A nonomino in the magnetic field B = 2.5

· ■ ■ ■
■ ■ ■ ■
■ ■ · ·

These unit squares have the origin at the picture's lower left corner. Bound the lowest eigenvalue λ₁ of the continuum (−i∇ − A)², with curl A = B and hard walls.

Bounds, including that on |A|, are rounded outwards (lower ones down, upper ones up). Percentages come from the printed bounds.

The flux is 2.5×9/2π = 3.58 quanta. Take A = B(0.1x − 0.6y + 0.8, 0.4x − 0.1y − 0.7).

hull corner | A/B | squared
(4, 1) | (0.6, 0.8) | 1
(4, 3) | (−0.6, 0.6) | 0.72
(1, 3) | (−0.9, −0.6) | 1.17
(0, 2) | (−0.4, −0.9) | 0.97
(0, 0) | (0.8, −0.7) | 1.13
(2, 0) | (1, 0.1) | 1.01

So |A| ≤ 1.09B, and by the triangle inequality no √λₙ moves faster than 1.09 per unit of B. If the bound so carried for level n exceeds Ritz value n − 1, Lehmann–Goerisch restores tight lower bounds below n. Each step thus spends at least one level. At B = 0, where Lehmann–Goerisch starts the chain from Liu's bound on a higher level, 3.1845 ≤ λ₁ ≤ 3.1849. Each row carries one bound to the next field, checks it against the Ritz value below it, and encloses λ₁ there.

at the old B | new B | carried bound | Ritz | λ₁
λ₂₆ ≥ 43.89 | 0.02 | (√43.89 − 0.0218)² ≥ 43.60 | λ₂₅ ≤ 43.08 | 3.184 to 3.185
λ₂₄ ≥ 41.97 | 0.04 | (√41.97 − 0.0218)² ≥ 41.68 | λ₂₃ ≤ 41.09 | 3.184 to 3.186
λ₂₂ ≥ 39.94 | 0.06 | (√39.94 − 0.0218)² ≥ 39.66 | λ₂₁ ≤ 38.60 | 3.184 to 3.186
λ₂₀ ≥ 37.58 | 0.28 | (√37.58 − 0.2398)² ≥ 34.69 | λ₁₉ ≤ 34.34 | 3.192 to 3.193
λ₁₉ ≥ 34.01 | 0.34 | (√34.01 − 0.0654)² ≥ 33.25 | λ₁₈ ≤ 32.83 | 3.195 to 3.197
λ₁₈ ≥ 32.53 | 0.44 | (√32.53 − 0.109)² ≥ 31.29 | λ₁₇ ≤ 30.83 | 3.203 to 3.205
λ₁₇ ≥ 30.65 | 0.52 | (√30.65 − 0.0872)² ≥ 29.69 | λ₁₆ ≤ 29.29 | 3.211 to 3.212
λ₁₆ ≥ 29.04 | 0.64 | (√29.04 − 0.1308)² ≥ 27.64 | λ₁₅ ≤ 27.46 | 3.225 to 3.226
λ₁₅ ≥ 27.18 | 0.7 | (√27.18 − 0.0654)² ≥ 26.50 | λ₁₄ ≤ 26.24 | 3.233 to 3.234
λ₁₄ ≥ 26.02 | 0.8 | (√26.02 − 0.109)² ≥ 24.91 | λ₁₃ ≤ 24.51 | 3.247 to 3.249
λ₁₃ ≥ 24.37 | 0.88 | (√24.37 − 0.0872)² ≥ 23.51 | λ₁₂ ≤ 23.28 | 3.261 to 3.262
λ₁₂ ≥ 23.12 | 0.94 | (√23.12 − 0.0654)² ≥ 22.49 | λ₁₁ ≤ 22.28 | 3.271 to 3.273
λ₁₁ ≥ 22.09 | 1.1 | (√22.09 − 0.1744)² ≥ 20.48 | λ₁₀ ≤ 20.22 | 3.303 to 3.305
λ₁₀ ≥ 20.13 | 1.3 | (√20.13 − 0.218)² ≥ 18.22 | λ₉ ≤ 18.14 | 3.350 to 3.352
λ₉ ≥ 18.06 | 1.54 | (√18.06 − 0.2616)² ≥ 15.90 | λ₈ ≤ 15.73 | 3.417 to 3.418
λ₈ ≥ 15.65 | 1.68 | (√15.65 − 0.1526)² ≥ 14.46 | λ₇ ≤ 14.32 | 3.461 to 3.462
λ₇ ≥ 14.26 | 1.88 | (√14.26 − 0.218)² ≥ 12.66 | λ₆ ≤ 12.58 | 3.529 to 3.531
λ₆ ≥ 12.55 | 2 | (√12.55 − 0.1308)² ≥ 11.64 | λ₅ ≤ 11.46 | 3.574 to 3.575
λ₅ ≥ 11.43 | 2.22 | (√11.43 − 0.2398)² ≥ 9.866 | λ₄ ≤ 9.699 | 3.662 to 3.664
λ₄ ≥ 9.666 | 2.5 | (√9.666 − 0.3052)² ≥ 7.861 | λ₃ ≤ 6.715 | 3.78697 to 3.78752

After 20 steps with 996 quintic functions (5.8 s), 3.78697 ≤ λ₁ ≤ 3.78752, a width of 0.091% of the magnetic shift, which is about 3.78752 − 3.1845 = 0.60302. Also 4.949 ≤ λ₂ ≤ 4.951 and 6.713 ≤ λ₃ ≤ 6.715. The Landau bound λ₁ ≥ B reaches 66% of λ₁, and the diamagnetic bound, which is the field-free 3.1845, reaches 84%. Uncertified, the field-free state has the position covariance C ≈ [0.491, 0.163; 0.163, 0.235], so its shift B² det C/tr C ≈ 0.765 in the best linear gauge is 1.27 times the true one.